Charge transfer with four strictly correlated electrons on 10 sites of a square lattice

A finite lattice model has four electrons, at most one per site. The sites are A (0,0), B (1,0), C (2,0), D (0,1), E (1,1), F (2,1), G (0,2), H (1,2), J (2,2), K (2,3):

  A B C
  D E F
  G H J
      K

The Coulomb pair energy 60/r is rounded to w = 60, 42, 30, 27, 21, 20, 19, 17 at squared distances r² = 1, 2, 4, 5, 8, 9, 10, 13. For 0 ≤ x ≤ 0.8 the mean occupations are ρ = A 0.8 − x, B 0.5, C 0.6, D 0.2, E 0.3, F 0.4, G 0.2, H 0.6, J x, K 0.4. A plan is a mixture of configurations (lists of occupied sites) with these means, and V(x) is the least mean repulsion of any plan.

The pair energies are
   B  C  D  E  F  G  H  J  K
A 60 30 60 42 27 30 27 21 17
B    60 42 60 42 27 30 27 19
C       27 42 60 21 27 30 20
D          60 30 60 42 27 21
E             60 42 60 42 27
F                27 42 60 30
G                   60 30 27
H                      60 42
J                         60

Lower bounds. For a potential u on the sites, let c be the least of repulsion minus summed u over the 210 configurations. Averaging over a plan gives V(x) ≥ c + Σ u_i ρ_i(x), a line of slope u_J − u_A. Each u below is optimal at the stated x, and a configuration that attains c is in brackets.
1. At x = 0, u = (38, 65, 33, 38, 62, 33, 29, 47, 17, 0) has c = 228 − 183 = 45 (ABFH) and Σuρ = 156.1 − 21x, so V ≥ 201.1 − 21x.
2. At x = 0.8, u = (0, 39, 25, 18, 60, 52, 3, 51, 73, 17) has c = 195 − 149 = 46 (ACHJ) and Σuρ = 114.9 + 73x, so V ≥ 160.9 + 73x.
3. Lines 1 and 2 cross at x ≈ 0.43, where u = (9, 44, 25, 23, 56, 32, 9, 44, 32, 0) has c = 207 − 122 = 85 (ACEJ) and Σuρ = 106.6 + 23x, so V ≥ 191.6 + 23x.
4. Lines 1 and 3 cross at x ≈ 0.22, where u = (24, 59, 32, 24, 65, 38, 18, 50, 29, 0) has c = 228 − 171 = 57 (ABFH) and Σuρ = 141 + 5x, so V ≥ 198 + 5x.
5. Lines 2 and 3 cross at x ≈ 0.61, where u = (0, 39, 28, 18, 51, 43, 0, 39, 55, 11) has c = 207 − 134 = 73 (ACEJ) and Σuρ = 100.2 + 55x, so V ≥ 173.2 + 55x.
6. Lines 1 and 4 cross at x ≈ 0.12, where u = (32, 65, 35, 32, 65, 35, 26, 50, 23, 0) has c = 228 − 182 = 46 (ABFH) and Σuρ = 154.2 − 9x, so V ≥ 200.2 − 9x.
7. Lines 3 and 4 cross at x ≈ 0.36, where u = (20, 53, 32, 23, 65, 41, 20, 53, 32, 0) has c = 228 − 170 = 58 (ACEH) and Σuρ = 138 + 12x, so V ≥ 196 + 12x.
8. Lines 3 and 5 cross at x ≈ 0.58, where u = (5, 44, 29, 23, 56, 36, 5, 44, 36, 0) has c = 207 − 126 = 81 (ACEJ) and Σuρ = 106.6 + 31x, so V ≥ 187.6 + 31x.
9. Lines 2 and 5 cross at x ≈ 0.68, where u = (0, 39, 28, 18, 54, 46, 0, 42, 61, 14) has c = 207 − 143 = 64 (ACEJ) and Σuρ = 105.3 + 61x, so V ≥ 169.3 + 61x.
10. Lines 1 and 6 cross at x ≈ 0.08, where u = (35, 65, 35, 35, 65, 35, 29, 50, 20, 0) has c = 228 − 185 = 43 (ABFH) and Σuρ = 157.8 − 15x, so V ≥ 200.8 − 15x.
11. Lines 4 and 6 cross at x ≈ 0.16, where u = (26, 59, 32, 26, 65, 38, 20, 50, 29, 0) has c = 228 − 173 = 55 (ABFH) and Σuρ = 143.4 + 3x, so V ≥ 198.4 + 3x.
12. Lines 4 and 7 cross at x ≈ 0.29, where u = (23, 58, 32, 23, 65, 39, 18, 51, 30, 0) has c = 228 − 171 = 57 (ABFH) and Σuρ = 140.5 + 7x, so V ≥ 197.5 + 7x.

Upper bounds. At both ends, and wherever the highest line changes, a plan attains it:
x = 0: 0.3 ABFH + 0.2 ACEK + 0.1 ACEG + 0.1 ACGK + 0.1 ACHK + 0.1 BCDH + 0.1 BDFH costs 0.3·228 + 0.2·178 + 0.1·207 + 0.1·145 + 0.1·163 + 0.1·228 + 0.1·228 = 201.1.
Lines 1 and 10, x = 0.3/6 = 0.05: 0.25 ABFH + 0.2 ACEK + 0.15 ACHK + 0.1 ACEG + 0.1 BCDH + 0.1 BDFH + 0.05 ACGJ + 0.05 BFGK costs 0.25·228 + 0.2·178 + 0.15·163 + 0.1·207 + 0.1·228 + 0.1·228 + 0.05·162 + 0.05·172 = 200.05.
Lines 10 and 6, x = 0.6/6 = 0.1: 0.2 ABFH + 0.2 ACEK + 0.1 ACEH + 0.1 ACGJ + 0.1 ACHK + 0.1 BCDH + 0.1 BDFH + 0.1 BFGK costs 0.2·228 + 0.2·178 + 0.1·228 + 0.1·162 + 0.1·163 + 0.1·228 + 0.1·228 + 0.1·172 = 199.3.
Lines 6 and 11, x = 1.8/12 = 0.15: 0.2 ACEK + 0.2 BDFH + 0.15 ABFH + 0.15 ACHK + 0.1 ACEH + 0.1 BCGJ + 0.05 ACGJ + 0.05 BFGK costs 0.2·178 + 0.2·228 + 0.15·228 + 0.15·163 + 0.1·228 + 0.1·195 + 0.05·162 + 0.05·172 = 198.85.
Lines 11 and 4, x = 0.4/2 = 0.2: 0.2 ACHK + 0.2 BDFH + 0.1 ABFH + 0.1 ACEH + 0.1 ACEJ + 0.1 ACEK + 0.1 BCGJ + 0.1 BFGK costs 0.2·163 + 0.2·228 + 0.1·228 + 0.1·228 + 0.1·207 + 0.1·178 + 0.1·195 + 0.1·172 = 199.
Lines 4 and 12, x = 0.5/2 = 0.25: 0.2 ACEJ + 0.2 ACHK + 0.2 BDFH + 0.15 BFGK + 0.1 ACEH + 0.05 ABFH + 0.05 BCGJ + 0.05 BCHK costs 0.2·207 + 0.2·163 + 0.2·228 + 0.15·172 + 0.1·228 + 0.05·228 + 0.05·195 + 0.05·198 = 199.25.
Lines 12 and 7, x = 1.5/5 = 0.3: 0.2 ACEJ + 0.2 ACHK + 0.2 BDFH + 0.1 ACEH + 0.1 BCGJ + 0.1 BFGK + 0.1 BFHK costs 0.2·207 + 0.2·163 + 0.2·228 + 0.1·228 + 0.1·195 + 0.1·172 + 0.1·205 = 199.6.
Lines 7 and 3, x = 4.4/11 = 0.4: 0.2 ACEJ + 0.2 ACHK + 0.2 BDFH + 0.2 BFHK + 0.1 BCGJ + 0.1 CEGJ costs 0.2·207 + 0.2·163 + 0.2·228 + 0.2·205 + 0.1·195 + 0.1·207 = 200.8.
Lines 3 and 8, x = 4/8 = 0.5: 0.2 ACHJ + 0.2 BFHK + 0.2 CEGJ + 0.1 ACEJ + 0.1 BCHK + 0.1 BDFH + 0.1 BDFK costs 0.2·195 + 0.2·205 + 0.2·207 + 0.1·207 + 0.1·198 + 0.1·228 + 0.1·184 = 203.1.
Lines 8 and 5, x = 14.4/24 = 0.6: 0.4 BFHK + 0.2 CEGJ + 0.1 ACEJ + 0.1 ACHJ + 0.1 BCDJ + 0.1 CDHJ costs 0.4·205 + 0.2·207 + 0.1·207 + 0.1·195 + 0.1·213 + 0.1·213 = 206.2.
Lines 5 and 9, x = 3.9/6 = 0.65: 0.35 BFHK + 0.2 CEGJ + 0.1 ACEJ + 0.1 BCHJ + 0.1 CDHJ + 0.05 ACHJ + 0.05 BDFJ + 0.05 CDJK costs 0.35·205 + 0.2·207 + 0.1·207 + 0.1·234 + 0.1·213 + 0.05·195 + 0.05·228 + 0.05·185 = 208.95.
Lines 9 and 2, x = 8.4/12 = 0.7: 0.3 BFHK + 0.2 CEGJ + 0.1 ACHJ + 0.1 BCHJ + 0.1 BDFJ + 0.1 CDHJ + 0.1 CEJK costs 0.3·205 + 0.2·207 + 0.1·195 + 0.1·234 + 0.1·228 + 0.1·213 + 0.1·221 = 212.
x = 0.8: 0.2 BFHK + 0.2 CDHJ + 0.2 CEJK + 0.1 BCHJ + 0.1 BFGJ + 0.1 BFHJ + 0.1 CEGJ costs 0.2·205 + 0.2·213 + 0.2·221 + 0.1·234 + 0.1·213 + 0.1·261 + 0.1·207 = 219.3.
Mixing neighbouring plans attains it in between, so V is exact throughout. Its greatest sag below its end-to-end chord is 9.4, and relative to that the largest gap was 99.12% with 2 lines, 27% with 3, 13% with 4, 6.4% with 5 to 7, 2.1% with 8, 1.6% with 9, 0.91% with 10 and 0.76% with 11.

At a kink two potentials are optimal, so their difference stops a combination of counts n from fluctuating:
x | slope | in every optimal plan
0.05 | −21 → −15 | 3n(EHJ) + 2n(CF) − 3n(AD) = 2
0.1 | −15 → −9 | n(J) − n(ADG) = −1
0.15 | −9 → 3 | 4n(J) + 3n(F) + 2n(EHK) + n(C) = 5
0.2 | 3 → 5 | n(ADG) = 1
0.25 | 5 → 7 | n(FHJ) − n(ABD) = 0
0.3 | 7 → 12 | 2n(FGHJ) − 3n(A) − 5n(B) = −1, and also n(AB) = 1
0.4 | 12 → 23 | 9n(DJK) + 2n(C) − 2n(AG) = 9, and also n(AFG) = 1
0.5 | 23 → 31 | n(CFJ) − n(AG) = 1
0.6 | 31 → 55 | 6n(J) + 4n(K) + 3n(F) + n(C) = 7, and also n(FJ) = 1
0.65 | 55 → 61 | 2n(J) + n(EFHK) = 3
0.7 | 61 → 73 | 4n(J) + 3n(H) + 2n(EF) + n(GK) − n(C) = 6, and also n(EFHJ) = 2
For any bias b between 31 and 55, V(x) − bx is least at x = 0.6.